Positive kernels for the spin-1 chain with Heisenberg couplings 3/(4r² − 1) and short-range Ising bonds

Each site n ∈ ℤ has a spin Sₙ of length 1 (ħ = 1), and

H = Σₙ Σᵣ J(r) Sₙ·Sₙ₊ᵣ + Σₙ [0.5 SᶻₙSᶻₙ₊₁],

with J(r) = 3/(4r² − 1) for every r ≥ 1. Bound the ground-state energy per site, e, with no cut-off on the range.

Bounds are rounded outwards (lower ones down, upper ones up), and each term of a lower bound, such as the self-energy, is rounded down. Gaps and percentages come from the printed numbers.

For a block of ℓ adjacent spins with total spin T, let Q(ℓ) = T² ≥ 0. Summed over positions, it holds each pair at distance r < ℓ with weight 2(ℓ − r), and each Sₙ² with weight ℓ. Since J = 1, 1/5, 3/35, 1/21, 1/33, 3/143, … is convex, the numbers a(ℓ) = [J(ℓ − 1) − 2J(ℓ) + J(ℓ + 1)]/2 are positive: a(4) = 4/385, a(5) = 4/1001, a(6) = 4/2145, a(7) ≈ 0.000987, …. Per site, the sum of a(ℓ)Q(ℓ) over ℓ ≥ 4 is ½G(0) Sₙ² + Σᵣ G(r) Sₙ·Sₙ₊ᵣ, where G equals J for r ≥ 3 and continues inwards along a straight line, G(2) = 13/105, G(1) = 17/105 and G(0) = 1/5. G is called a positive kernel because this operator is nonnegative.

Taking that operator out of H leaves J − G = 88/105 at r = 1 and 8/105 at r = 2, the short-range terms, and the self-energy −(1/10) Sₙ² = −1/5. Apart from that constant, this is the sum of the translates of

K = (44/105) (S₁·S₂ + S₂·S₃) + (8/105) S₁·S₃ + (1/4) (Sᶻ₁Sᶻ₂ + Sᶻ₂Sᶻ₃),

and so at least K's lowest level per site. The sectors of K begin at −1.338 for total Sᶻ = 0 (7 states), −1.535301 for ±1 (6), −0.270 for ±2 (3) and 99/70 ≈ 1.414 for ±3 (1). So e ≥ −1.5354 − 0.2 = −1.7354.

A matrix-product state of bond dimension 24, with blocks of over 49 spins bounded piecewise by Cauchy–Schwarz, gives e ≤ −1.605. It has ⟨Q(4)⟩ = 1.91, ⟨Q(5)⟩ = 2.88, ⟨Q(6)⟩ = 2.43, ⟨Q(7)⟩ = 3.38 and ⟨Q(12)⟩ = 3.95. Its Σ a(ℓ)⟨Q(ℓ)⟩ over 4 ≤ ℓ ≤ 49 is 0.0464, which is 36% of the gap from −1.605 down to −1.7354.

Using only blocks with ℓ ≥ 6 gives G(0), …, G(4) ≈ 0.07692, 0.0676, 0.0583, 0.04895, 0.0396, so J − G ≈ 0.9324, 0.1417, 0.0368, 0.0080. Sharing each remaining term unevenly among its copies on five spins gives

K = 0.1 S₁·S₂ + 0.35 S₂·S₃ + 0.3824 S₃·S₄ + 0.1 S₄·S₅ − 0.05 S₁·S₃ + 0.2417 S₂·S₄ − 0.05 S₃·S₅ + 0.0184 S₁·S₄ + 0.0184 S₂·S₅ + 0.008 S₁·S₅ − 0.1 Sᶻ₁Sᶻ₂ + 0.35 Sᶻ₂Sᶻ₃ + 0.35 Sᶻ₃Sᶻ₄ − 0.1 Sᶻ₄Sᶻ₅.

The lowest sectors of K begin at −1.559 for total Sᶻ = 0, −1.5664 for ±1, −1.392 for ±2 and −1.274 for ±3. So e ≥ −1.5664 − 0.0770 (self-energy) − 0.0002 (rounding of the couplings) = −1.6436.

Below, couplings that fit in a cluster are bounded by minimizing over density matrices with equal left and right marginals. The longer ones are each set to their least value, −2 J(r), or absorbed in a kernel that equals J at those distances. It is the straight line, or an optimized one that may hold any squares of weighted sums of 25 adjacent spins. A gap is the distance to −1.605 as a fraction of |e| ≈ 1.605.

spins | ΣJ beyond the cluster | bond by bond | gap | straight line | gap | optimized | gap | its time
3 | 0.30 | −2.220 | 38% | −1.710 | 6.5% | −1.696 | 5.7% | 0.1 s
4 | 0.21 | −2.162 | 35% | −1.694 | 5.5% | −1.683 | 4.9% | 0.2 s
5 | 0.17 | −1.945 | 21% | −1.640 | 2.2% | −1.635 | 1.9% | 0.5 s

Altogether −1.635 ≤ e ≤ −1.605. The lower bound comes from the table's optimized entry for five spins, by a separate certificate that is not printed. On five spins the optimized kernel leaves a gap of 0.030, 11 times smaller than the 0.340 from bounding far bonds one by one. The kernels there, and the uncertified means of Sₙ·Sₙ₊ᵣ, are:

r | J | straight-line G | optimized G | mean with the optimized G | in the trial state
0 | – | 0.077 | 0.060 | – | –
1 | 1.0 | 0.068 | 0.055 | −1.370 | −1.336
2 | 0.20 | 0.058 | 0.048 | 0.881 | 0.871
3 | 0.086 | 0.049 | 0.043 | −0.834 | −0.778
4 | 0.048 | 0.040 | 0.037 | 0.867 | 0.729